Diffusion coefficient of a generalized exclusion process with up to 3 particles a site

Each site of an infinite chain holds 0 to 3 particles. Strings of adjacent sites change at these rates:
10 ⇌ 01: 1 both ways
11 ⇌ 02: 1 both ways
12 ⇌ 03: 1 both ways
20 ⇌ 11: 1 both ways
21 ⇌ 12: 1 both ways
22 ⇌ 13: 1 both ways
30 ⇌ 21: 1 both ways
31 ⇌ 22: 1 both ways
32 ⇌ 23: 1 both ways
In equilibrium the sites are independent, and 0, 1, 2, 3 have probabilities 1/4, 1/4, 1/4, 1/4. Particles are conserved, so there is no gap: if nothing else is conserved, hydrodynamics predicts that a wave of small wave number k relaxes at the rate Dk². Bound the Green–Kubo coefficient D.

Bounds are rounded outwards (lower ones down, upper ones up). Percentages come from the printed bounds, and the one after “at least” is rounded down.

The density is 3/2, and the particle number's variance per site is χ = 5/4. By the Varadhan–Spohn formula, Dχ is the infimum of ΣPc(d + δG)². The sum is over the forward moves, of probability P, rate c and particle displacement d, and δG is the change in any weighted count G of local patterns. G = 0 gives Dχ ≤ (1/16) + (1/16) + (1/16) + (1/16) + (1/16) + (1/16) + (1/16) + (1/16) + (1/16) = 9/16, so D ≤ 9/20.

Upper bounds. Let N count a pattern, with * for any site. Scaling one count optimally removes b²/A, where b = ΣPc·d·δG and A = ΣPc·δG². For G = N(13) − N(31), the flux Pc splits by (d, δG) as (1, −2): 1/128, (1, −1): 13/128, (1, 0): 79/256, (1, 1): 9/64, (1, 2): 1/256. The distinct gains from a pattern of up to 2 sites that contains no 0, alone or less its mirror image:
G | b | A | D ≤
N(13) | 1/64 | 13/64 | 0.4491
N(23) | 1/64 | 9/64 | 0.4487
N(13) − N(31) | 1/32 | 37/128 | 0.4473
Together, N(13) − N(31) and N(23) − N(32) have A = [[37,−23], [−23,37]]/128 and b = (1/32, 1/32). The weights −A⁻¹b = (−2/7, −2/7) remove b·A⁻¹b, and give D ≤ 0.4358.

Lower bounds. Take other reversible rates a, of either sign, on the same moves, such that forward minus backward rates in a window equal h(window less its last site) − h(window less its first). Then ΣPa·δG = 0 for every G, and Cauchy–Schwarz gives Dχ ≥ (ΣPad)²/Σ(Pa²/c).
With each rule padded to 2 sites, take a = 1 for 10→01, 1 for 11→02, 2 for 12→03, 1 for 20→11, 2 for 21→12, 1 for 22→13, 2 for 30→21, 1 for 31→22, 1 for 32→23. Then h = [1] + [2] + 2[3], where brackets test a pattern. So Dχ ≥ (3/4)²/(9/8), and D ≥ 2/5.

Optimizing over all patterns, or all such rates, within a window:
sites | independent choices of a | D ≥ | D ≤ | seconds
2 | 3 | 0.4000 | 0.4358 | 0.01
3 | 3 | 0.4000 | 0.4351 | 0.2
4 | 24 | 0.4326 | 0.4350 | 1
5 | 78 | 0.4333 | – | 1

So 0.4333 ≤ D ≤ 0.4350, a width of 0.39% of the upper bound. The uncorrelated estimate G = 0 is too high by at least 3.4%. With the same rates at other densities (a on 4 sites, G on 3):
density | bound from G = 0 | D ≥ | D ≤
51/410 | 0.8022 | 0.8014 | 0.8016
9/20 | 0.5788 | 0.5720 | 0.5729
51/20 | 0.5788 | 0.5720 | 0.5729
1179/410 | 0.8022 | 0.8014 | 0.8016